The transverse-field Ising model on a wheel of 10 with spokes to alternate sites, at Γ = 3

With Pauli matrices on 11 sites, H = C − Γ Σ Xᵢ and C = Σ J ZᵢZⱼ over 15 bonds:
J = 1 on 1–2, 3–4, 5–6, 7–8, 9–10
J = −1 on 1–10, 1–11, 2–3, 3–11, 4–5, 5–11, 6–7, 7–11, 8–9, 9–11
Bound the lowest energy E₀.

Bounds are rounded outwards (lower ones down, upper ones up), and the values g(b) are rounded down before they are summed. Errors come from the printed bounds.

C is least, −9, in 20 configurations, such as {2,3,6,7} down, which frustrates 3–11, 7–11, 9–10. So −9 − 11×3 = −42 ≤ E₀ ≤ −33, the energy with every X = 1. Give each site half of its bonds' energy, of size at most ½Σ|J|. Xᵢ anticommutes with that, so E₀ ≥ −5×√(3² + 1²) − 5×√(3² + 1.5²) − √(3² + 2.5²) ≥ −36.488.

No off-diagonal element is positive, so E₀ ≥ min Hψ/ψ over configurations, for any ψ > 0 (Barta). Take ψ = r^(C/2) with r = 0.855. If flipping site i raises C by 2bᵢ, then Hψ/ψ = Σ g(bᵢ) with g(b) = −b/2 − 3×0.855ᵇ, which is at least −3.871 at b = 5, −3.376 at 3, −3.194 at 2, −3.065 at 1, −3 at 0, −3.009 at −1, −3.104 at −2, −3.3 at −3, −4.066 at −5. The worst configuration at each value of C:
C | configurations | down spins of the worst | Hψ/ψ
−9 | 20 | {2,3,6,7} | 2g(3) + 4g(2) + 4g(1) + g(0) ≥ −34.788
−7 | 100 | {2,3,6,7,9} | 2g(3) + 4g(2) + 2g(1) + g(0) + 2g(−1) ≥ −34.676
−5 | 224 | {2,6} | g(5) + 2g(3) + g(1) + 5g(0) + 2g(−1) ≥ −34.706
−3 | 320 | {1,2,3,6,7} | g(3) + 3g(2) + 3g(1) + g(0) + g(−1) + g(−2) + g(−3) ≥ −34.566
−1 | 360 | {1,2,3,6,7,9} | g(3) + 2g(2) + 2g(1) + 3g(0) + g(−1) + 2g(−3) ≥ −34.503
1 | 360 | {1,4,5,7,8} | g(3) + 2g(2) + g(1) + g(0) + 3g(−1) + 2g(−2) + g(−3) ≥ −34.364
3 | 320 | {1,2,3,5,6,7} | g(2) + 3g(1) + 3g(0) + g(−2) + 3g(−3) ≥ −34.393
5 | 224 | {1,2,3,5,6,7,9} | 2g(1) + 5g(0) + g(−1) + 2g(−3) + g(−5) ≥ −34.805
7 | 100 | {1,2,3,5,7,8} | g(1) + 3g(0) + 2g(−1) + 2g(−2) + 3g(−3) ≥ −34.191
9 | 20 | {1,3,4,7,8} | g(0) + 4g(−1) + 4g(−2) + 2g(−3) ≥ −34.052
So Barta's bound is E₀ ≥ −34.805.

The eigenvector certifies −34.22046 ≤ E₀ ≤ −34.22045. It has mean X ≈ 0.96, and weight ≈ 0.037 on the 20 minima of C. Optimized Barta and Rayleigh bounds, with sizes counted after symmetry, and errors from that upper end relative to the 1.22045 that it gains below −33:
  log ψ ∝ C (1 parameter): −34.792 (47%) and −34.2151 (0.44%)
  a weight per bond (3 parameters): −34.742 (43%) and −34.2151 (0.44%)
  + ZᵢZⱼ at distance 2 (7 parameters): −34.331 (9.1%) and −34.22023 (0.018%)
  + all ZᵢZⱼ (11 parameters): −34.302 (6.7%) and −34.22036 (<0.01%)
  + any function of each bᵢ (15 parameters, 0.1 s): −34.233 (1.0%) and −34.22045 (<0.01%)
Minimizing ⟨H⟩ subject only to ⟨O†O⟩ ≥ 0 needs no enumeration. It gives −34.253 (2.7%; 36 moments) with O spanned by 1 and single Paulis, −34.253 (2.7%; 77 moments) with bond ZZ too and −34.22092 (0.039%; 477 moments, 0.4 s) with all bond strings.

The two simple lower bounds at other fields, each retuned, with wC shared out among the sites and the rest bounded by C's minimum:
Γ | w | anticommutation ≥ | r | Barta ≥ | E₀ ≤
0.25 | 0.15 | −11.25 | 0.491 | −10.05 | −9.53
1 | 0.55 | −17.94 | 0.69 | −15.33 | −14.22
10 | 1 | −111.12 | 0.9516 | −110.58 | −110.37